Cutting a seven-site cluster with 13 bonds into fragments: lower bounds in the Hubbard model

The seven sites have one orbital each, and the 13 bonds are 1–2–…–7, 1–3, 1–5, 1–7, 2–4, 2–6, 3–6 and 4–7. The Hamiltonian is H = −t Σ hᵢⱼ + Σ εᵢnᵢ + U Σ nᵢ↑nᵢ↓, where hᵢⱼ = Σσ (c†ᵢσ cⱼσ + h.c.) hops along a bond. Here t = 1 and U = 8, so energies are in units of t. The site energy εᵢ is 2 on sites 2 and 3, and 0 elsewhere.

We bound E₀, the lowest energy of this finite lattice model with four electrons, using interacting pieces of at most six sites.

Bounds are rounded outwards (lower ones down, upper ones up), unless marked “about”. Gaps and percentages come from the printed numbers.

From above, the best determinant found, which breaks spin symmetry with |n↑ − n↓| up to 0.76, gives −4.244 and a Lanczos vector of spin 1 over 441 determinants gives E₀ ≤ −4.840, with a hopping energy of −6.36. For a lower bound, put xᵢ = nᵢ − 1 and qᵢ = xᵢ²/2. Since Σxᵢ = −3, the on-site terms equal 8Σqᵢ + 2x₂ + 2x₃ − 8, and any multiple μ(Σxᵢ + 3) can be subtracted. If H is cut into pieces, E₀ is at least the sum of their lowest eigenvalues, each taken over all electron numbers N and spins S (Anderson's bound).

Start with the stars (a site and its neighbours). A piece that lies inside a larger one is dropped. Each term is shared equally among those of the six pieces that contain it. Here μ = −3.6, which leaves a constant of 2.8. Like pieces share a row.

piece | how many | N, S | energy ≥
−0.5(h₁₂ + h₁₃ + h₂₄ + h₂₆ + h₃₄ + h₃₆) − 0.25h₂₃ + 2(q₁ + q₂ + q₃ + q₄ + q₆) + 0.9(x₁ + x₄ + x₆) + 1.4(x₂ + x₃) | 1 | 2, 0 | −2.655
−0.5(h₁₂ + h₁₃ + h₁₅ + h₁₇) − 0.25h₂₃ + 2(q₁ + q₂ + q₃ + q₅ + q₇) + 0.9(x₁ + x₅ + x₇) + 1.4(x₂ + x₃) | 3 | 2, 0 | −2.180
−0.5(h₁₅ + h₄₅ + h₅₆) + 2(q₁ + q₄ + q₅ + q₆) + 0.9(x₁ + x₄ + x₅ + x₆) | 2 | 2, 0 | −1.143

So E₀ ≥ 2.8 − 2.655 − 3×2.180 − 2×1.143 = −8.681. The pieces' ground states disagree: ⟨h₂₃⟩ is 0.45 in {1, 2, 3, 5, 7} but 0.82 in {1, 2, 3, 4, 6} (the symmetry-averaged trial state has 0.46), and ⟨q₁⟩ is 0.208 in {1, 2, 3, 5, 7} but 0.319 in {1, 2, 3, 4, 6} (the trial state has 0.170). Moving a little of a term to the piece where it contributes the higher energy raises the sum.

The next table tunes the shares, then adds a free-electron piece that spans the whole graph (its minimum is −Σ|one-electron levels|), and then lets overlapping pieces trade terms Sᵢ·Sⱼ, xᵢxⱼ and longer hops that cancel in the sum. Each entry has its own tuned μ.

pieces | how many | sites in each | equal | tuned | free piece | trades | gap/hopping energy | seconds
bonds | 13 | 2 | −11.46 | −11.26 | −6.50 | −6.50 | 26% | 0.4
stars | 6 | 4–5 | −8.48 | −7.83 | −6.39 | −6.28 | 23% | 1.7
connected triples | 30 | 3 | −10.83 | −10.10 | −6.49 | −6.43 | 25% | 1.1
triangles and squares | 18 | 3–4 | −9.05 | −8.44 | −6.40 | −6.35 | 24% | 0.9
connected sets of four | 34 | 4 | −9.21 | −8.38 | −6.39 | −6.30 | 23% | 2.0
fused triangles and squares (joined in pairs where they share two or more sites) | 7 | 6 | −5.78 | −5.47 | −5.47 | −5.40 | 8.8% | 11

For the fused triangles and squares, the three steps remove 33%, 0% and 7% of the equal shares' gap. Without the free piece, the tuned bonds, stars, connected triples, triangles and squares and connected sets of four do worse than simply dropping U, which gives about −6.51.

Here is a whole certificate on the fused triangles and squares, with the shares from the column “tuned” rounded. Here μ = −3.21, which leaves a constant of 1.63. Three pieces are left with no terms. Copies are images under the symmetries of H. A piece's slack is its mean in the symmetry-averaged trial state less its bound.

piece | copies | N, S | energy ≥ | slack
−0.37(h₁₂ + h₁₃ + h₂₄ + h₂₆ + h₃₄ + h₃₆) − 0.32(h₁₅ + h₄₅ + h₅₆) − 0.5h₂₃ + 2.18(q₁ + q₄ + q₆) + 3.37(q₂ + q₃) + 2.78q₅ + 0.925(x₁ + x₄ + x₆) + 2.29(x₂ + x₃) + 1.03x₅ | 2 | 2, 0 | −2.488 | 0.147
−0.26(h₁₂ + h₂₄ + h₂₆) − 0.34(h₁₅ + h₁₇ + h₄₅ + h₄₇ + h₅₆ + h₆₇) + 1.82(q₁ + q₄ + q₆) + 1.26q₂ + 2.61(q₅ + q₇) + 0.68(x₁ + x₄ + x₆) + 0.63x₂ + 1.09(x₅ + x₇) | 2 | 4, 1 | −1.066 | 0.171

So E₀ ≥ 1.63 − 2×2.488 − 2×1.066 = −5.478. The slacks of all copies add up to 0.636, which is this certificate's gap up to rounding, and 54% of that lies in the piece on {1, 2, 4, 5, 6, 7} and its image. The best entry in the table of all the cuts gives −5.40 ≤ E₀ ≤ −4.840.